Orientation of ¹⁰⁷Ag²⁷Al in 60 kV/cm

Treat ¹⁰⁷Ag²⁷Al as a rigid linear rotor with B = 3.762 GHz. A static field of 60 kV/cm acts on its dipole of 0.92 D (B3LYP/def2-TZVPPD). The coupling is 0.5034 GHz per D·kV/cm. In units of B, rounded, with constants dropped and nuclear spin ignored,

H = J² − 7.39 cos θ,

where θ is the angle between axis and field. The angular momentum J has projection M = 3 on the field. Bound the lowest energy E in this sector, and its ⟨cos θ⟩. All claims are about this model, not about experiment.

Bounds, including derived ones and the tabulated min U and max U, are rounded outwards (lower ones down, upper ones up). Slacks come from the printed numbers.

Put c = cos θ and write the state's θ dependence as (1 − c²)^(3/2)f(c). Then H takes f to −(1 − c²)f″ + 8cf′ + (12 − 7.39c)f. Dropping the derivatives gives E ≥ 4.61, from c = 1. The field-free state f = 1 has ⟨c⟩ = 0 and ⟨c²⟩ = 1/9, so E ≤ 12.0000.

For f = exp(∫W dc) the local energy is

U = 12 − 7.39c + 8cW − (1 − c²)(W′ + W²),

and Barta's inequalities put E between its least and greatest values on [−1, 1]. The least is concave in W, so finding a good polynomial W is a convex problem.

W = 0.88 gives U = 11.2256 − 0.35c + 0.7744c², with minimum 11.1861 at c = 0.23.

W = 0.9042 − 0.0735c gives U ≈ 11.25592 − 0.02348c + 0.15068c² − 0.13292c³ + 0.0054c⁴, with minima 11.2549 at c = 0.09 and 11.2556 at c = 1.

W = 0.90741 − 0.08805c + 0.0138c² gives U ≈ 11.2646571 + 0.0014749c − 0.0018544c² − 0.0193647c³ + 0.0326069c⁴ − 0.0024302c⁵ + 0.0001904c⁶, with minima 11.264475 at c = −0.16 and 11.264467 at c = 0.48.

In the table, Ritz's upper bound uses a polynomial f of one degree more than W. Degree 25 gives E ≤ 11.26495374, which is 0.735 below the field-free state's energy. Slack is the distance from min U up to that bound, relative to 0.735. The moments are those of the dual optimum, an uncertified distribution on the lowest points of U.

degree of W | min U | slack | max U | Ritz | ⟨c⟩ | ⟨c²⟩ | time
0 | 11.186 | 11% | 12.4 | 11.303 | 0.211 | 0.044 | 30 ms
1 | 11.254 | 1.5% | 11.57 | 11.26566 | 0.196 | 0.126 | 50 ms
2 | 11.26446 | 0.067% | 11.316 | 11.2649597 | 0.193 | 0.137 | 70 ms
3 | 11.264878 | 0.010% | 11.280 | 11.26495376 | 0.193 | 0.137 | 90 ms
5 | 11.26495294 | 0.00011% | 11.26559 | 11.26495374 | 0.193 | 0.137 | 100 ms

The state of degree 25 has ⟨c⟩ = 0.193 and ⟨c²⟩ = 0.137. Altogether 11.26495294 ≤ E ≤ 11.26495374, or about 42.38 GHz for ¹⁰⁷Ag²⁷Al. Ritz's bound is at least as close as Barta's in every row. The constant W = 7.39/8 would make U flat, and the bound exact, if the cos²θ coupling were W² ≈ 0.853 in place of 0.

E is concave in the coupling x = 7.39 of cos θ, with slope −⟨cos θ⟩. Lower bounds on either side (each from its own W), with the Ritz bound at x (rounded up), therefore enclose the slope. W of degree 0 gives E ≥ 11.7 at x = 4.39 and E ≥ 10.45 at 10.39, so (11.7 − 11.27)/3 ≤ ⟨cos θ⟩ ≤ (11.27 − 10.45)/3, or 0.14 ≤ ⟨cos θ⟩ ≤ 0.28. W of degree 1 gives E ≥ 11.439 at x = 6.39 and E ≥ 11.047 at 8.39, so (11.439 − 11.265)/1 ≤ ⟨cos θ⟩ ≤ (11.265 − 11.047)/1, or 0.174 ≤ ⟨cos θ⟩ ≤ 0.218. W of degree 5 gives E ≥ 11.2668824 at x = 7.38 and E ≥ 11.2630211 at 7.4, so (11.2668824 − 11.2649538)/0.01 ≤ ⟨cos θ⟩ ≤ (11.2649538 − 11.2630211)/0.01, or 0.19286 ≤ ⟨cos θ⟩ ≤ 0.19327. The mean dipole of ¹⁰⁷Ag²⁷Al along the field is between 0.17743 and 0.17781 D.

Gaps and ratios use the printed bounds unless stated. Intermediate decimals and uncertified values are each rounded from full precision. The final lower bound is the table's at degree 5.